Order of two Bloch levels at k = (0, 0, 1/2) in a base-centred orthorhombic lattice with space group Cmme

A particle in the infinite continuum has H = −∇² + V, with

V = 0.5 C₁ − C₂ + 0.3 C₃
C₁ = cos z
C₂ = cos x sin y sin z
C₃ = cos 2y

The coordinates are the phases bᵢ·r of the conventional cell's reciprocal basis, so ∇² = ∂x² + 0.75∂y² + 1.25∂z², with energies in units of ħ²b₁²/2m. Reciprocal vectors G = (h, j, l) have integer entries with h + j even, and |G|² = h² + 0.75j² + 1.25l².

At Bloch vector k = (0, 0, 1/2), sector A is even under (x, y, z) → (−x, y, z), (x + π, −y, z) and (−x, −y, −z). Sector B is even under (−x, y, z) and (x + π, −y, z), and odd under (x + π, y, −z). Bound their lowest levels, E_A and E_B, and Δ = E_B − E_A.

Bounds are rounded outwards (lower ones down, upper ones up). Percentages, and bounds on Δ for this V, come from the printed numbers.

Term by term V ≥ −(0.5×1 + 1×1 + 0.3×1) = −1.8, and subdividing the cell proves V ≥ v = −1.42.

Sector A has symmetrized waves of kinetic energy 0.3125, 2.0625, 2.8125, …, of which eleven are needed.

function | kinetic energy t | mean square
f₁ = cos(z/2) | 0.3125 | 1/2
f₂ = cos x sin y sin(z/2) | 2.0625 | 1/8
f₃ = cos(3z/2) | 2.8125 | 1/2
f₄ = cos 2y cos(z/2) | 3.3125 | 1/4
f₅ = cos 2x cos(z/2) | 4.3125 | 1/4
f₆ = cos x sin y sin(3z/2) | 4.5625 | 1/8
f₇ = cos 2y cos(3z/2) | 5.8125 | 1/4
f₈ = cos 2x cos(3z/2) | 6.8125 | 1/4
f₉ = cos 2x cos 2y cos(z/2) | 7.3125 | 1/8
f₁₀ = cos x sin 3y sin(z/2) | 8.0625 | 1/8
f₁₁ = cos 2x cos 2y cos(3z/2) | 9.8125 | 1/8

C₁f₁ = (1/2) f₁ + (1/2) f₃
C₂f₁ = (1/2) f₂ + (1/2) f₆
C₃f₁ = f₄
Vf₁ = 0.25 f₁ − 0.5 f₂ + 0.25 f₃ + 0.3 f₄ − 0.5 f₆
C₁f₂ = −(1/2) f₂ + (1/2) f₆
C₂f₂ = (1/8) f₁ − (1/8) f₃ − (1/8) f₄ + (1/8) f₅ + (1/8) f₇ − (1/8) f₈ − (1/8) f₉ + (1/8) f₁₁
C₃f₂ = −(1/2) f₂ + (1/2) f₁₀
Vf₂ = −0.125 f₁ − 0.4 f₂ + 0.125 f₃ + 0.125 f₄ − 0.125 f₅ + 0.25 f₆ − 0.125 f₇ + 0.125 f₈ + 0.125 f₉ + 0.15 f₁₀ − 0.125 f₁₁

So f₁ has energy θ = 0.3125 + 0.25 = 0.5625, and squared couplings (after normalization) w₂ = 0.5²/4 = 0.0625, w₃ = 0.25² = 0.0625, w₄ = 0.3²/2 = 0.045 and w₆ = 0.5²/4 = 0.0625. Orthogonal to f₁ and f₂, H ≥ t + v ≥ 2.8125 − 1.42 = 1.3925. So E = 0.365 is a lower bound if the Schur complement of H − E on f₁ and f₂ is nonnegative. Each other function lowers that by at most the product of its couplings over t + v − E, which leaves 1/2 × [[a, b], [b, c]], with
a = 0.1975 − 0.0625/1.0275 − 0.045/1.5275 − 0.0625/2.7775 ≥ 0.0847
c = 0.324375 − 0.015625/1.0275 − 0.0078125/1.5275 − 0.0078125/2.5275 − 0.015625/2.7775 − 0.0078125/4.0275 − 0.0078125/5.0275 − (1/256)/5.5275 − 0.005625/6.2775 − (1/256)/8.0275 ≥ 0.2897
|b| = |−0.125 − 0.03125/1.0275 − 0.01875/1.5275 + 0.03125/2.7775| ≤ 0.1565
As a > 0 and ac ≥ b², E_A ≥ 0.365. From above, f₁ + u f₂ has energy (0.5625 − 0.25 u + 0.415625 u²)/(1 + 0.25 u²), and u = 0.43 gives E_A ≤ 0.509.

Sector B starts at t = 0.3125, 2.0625, 2.8125, …, of which eleven are needed.

function | t | mean square
g₁ = sin(z/2) | 0.3125 | 1/2
g₂ = cos x sin y cos(z/2) | 2.0625 | 1/8
g₃ = sin(3z/2) | 2.8125 | 1/2
g₄ = cos 2y sin(z/2) | 3.3125 | 1/4
g₅ = cos 2x sin(z/2) | 4.3125 | 1/4
g₆ = cos x sin y cos(3z/2) | 4.5625 | 1/8
g₇ = cos 2y sin(3z/2) | 5.8125 | 1/4
g₈ = cos 2x sin(3z/2) | 6.8125 | 1/4
g₉ = cos 2x cos 2y sin(z/2) | 7.3125 | 1/8
g₁₀ = cos x sin 3y cos(z/2) | 8.0625 | 1/8
g₁₁ = cos 2x cos 2y sin(3z/2) | 9.8125 | 1/8

C₁g₁ = −(1/2) g₁ + (1/2) g₃
C₂g₁ = (1/2) g₂ − (1/2) g₆
C₃g₁ = g₄
Vg₁ = −0.25 g₁ − 0.5 g₂ + 0.25 g₃ + 0.3 g₄ + 0.5 g₆
C₁g₂ = (1/2) g₂ + (1/2) g₆
C₂g₂ = (1/8) g₁ + (1/8) g₃ − (1/8) g₄ + (1/8) g₅ − (1/8) g₇ + (1/8) g₈ − (1/8) g₉ − (1/8) g₁₁
C₃g₂ = −(1/2) g₂ + (1/2) g₁₀
Vg₂ = −0.125 g₁ + 0.1 g₂ − 0.125 g₃ + 0.125 g₄ − 0.125 g₅ + 0.25 g₆ + 0.125 g₇ − 0.125 g₈ + 0.125 g₉ + 0.15 g₁₀ + 0.125 g₁₁

Here θ = 0.3125 − 0.25 = 0.0625, and w₂ = 0.5²/4 = 0.0625, w₃ = 0.25² = 0.0625, w₄ = 0.3²/2 = 0.045 and w₆ = 0.5²/4 = 0.0625. Keeping g₁ and g₂, with E = −0.053 below 2.8125 − 1.42:
a = 0.1155 − 0.0625/1.4455 − 0.045/1.9455 − 0.0625/3.1955 ≥ 0.0295
c = 0.553875 − 0.015625/1.4455 − 0.0078125/1.9455 − 0.0078125/2.9455 − 0.015625/3.1955 − 0.0078125/4.4455 − 0.0078125/5.4455 − (1/256)/5.9455 − 0.005625/6.6955 − (1/256)/8.4455 ≥ 0.5263
|b| = |−0.125 + 0.03125/1.4455 − 0.01875/1.9455 − 0.03125/3.1955| ≤ 0.1228
As a > 0 and ac ≥ b², E_B ≥ −0.053. From above, g₁ + u g₂ has energy (0.0625 − 0.25 u + 0.540625 u²)/(1 + 0.25 u²), and u = 0.23 gives E_B ≤ 0.034.

So far −0.562 ≤ Δ ≤ −0.331, which already puts B lower. Now let P project on a sector's n functions of least kinetic energy, listed above or not. Ritz's upper bound ignores the rest. Schur's lower bound keeps the couplings to them, but lowers V to −1.42 among them. Aronszajn's lowers W = V + 1.42 ≥ 0 to WP(PWP)⁻¹PW, and also bounds the second level, which Temple's inequality needs.

sector | n | Ritz (upper) | Schur | Aronszajn | Temple | (upper − best lower)/splitting | time
A | 1 | 0.57 | 0.28 | 0.31 | −0.40 | 57% | 5 ms
A | 3 | 0.471 | 0.414 | 0.416 | 0.372 | 12% | 6 ms
A | 7 | 0.4390 | 0.4373 | 0.4374 | 0.4303 | 0.35% | 5 ms
A | 16 | 0.437635 | 0.437602 | 0.437603 | 0.437339 | 0.0070% | 6 ms
A | 36 | 0.43760652 | 0.43760644 | 0.43760644 | 0.43760528 | 1.7×10⁻⁵% | 7 ms
B | 1 | 0.07 | −0.11 | −0.09 | −0.28 | 35% | 4 ms
B | 3 | 0.016 | −0.037 | −0.033 | −0.055 | 11% | 6 ms
B | 7 | −0.02057 | −0.02119 | −0.02117 | −0.02281 | 0.13% | 4 ms
B | 16 | −0.021064 | −0.021102 | −0.021101 | −0.021270 | 0.0081% | 5 ms
B | 36 | −0.02109763 | −0.02109769 | −0.02109769 | −0.02109820 | 1.3×10⁻⁵% | 6 ms

Hence −0.45870421 ≤ Δ ≤ −0.45870407, and B is lower. Among all the levels at this k (uncertified), E_A is band 2 and E_B is band 1.

First-order perturbation theory gives Δ = −0.5. Second order gives 0.5625 − 0.0625/1.75 − 0.0625/2.5 − 0.045/3 − 0.0625/4.25 ≈ 0.4721 for A, which is provably too high, by about 7.5% of |Δ|. For B it gives 0.0625 − 0.0625/1.75 − 0.0625/2.5 − 0.045/3 − 0.0625/4.25 ≈ −0.0279, which is provably too low, by about 1.5% of |Δ|.

With λV in place of V, second order predicts Δ ≈ −0.5 λ.

λ | predicted | certified Δ
−1 | 0.500 | [0.472, 0.473]
0.25 | −0.125 | [−0.125, −0.124]
0.5 | −0.250 | [−0.246, −0.245]
1 | −0.500 | [−0.459, −0.458]
2 | −1.00 | [−0.649, −0.648]
4 | −2.00 | [−0.470, −0.469]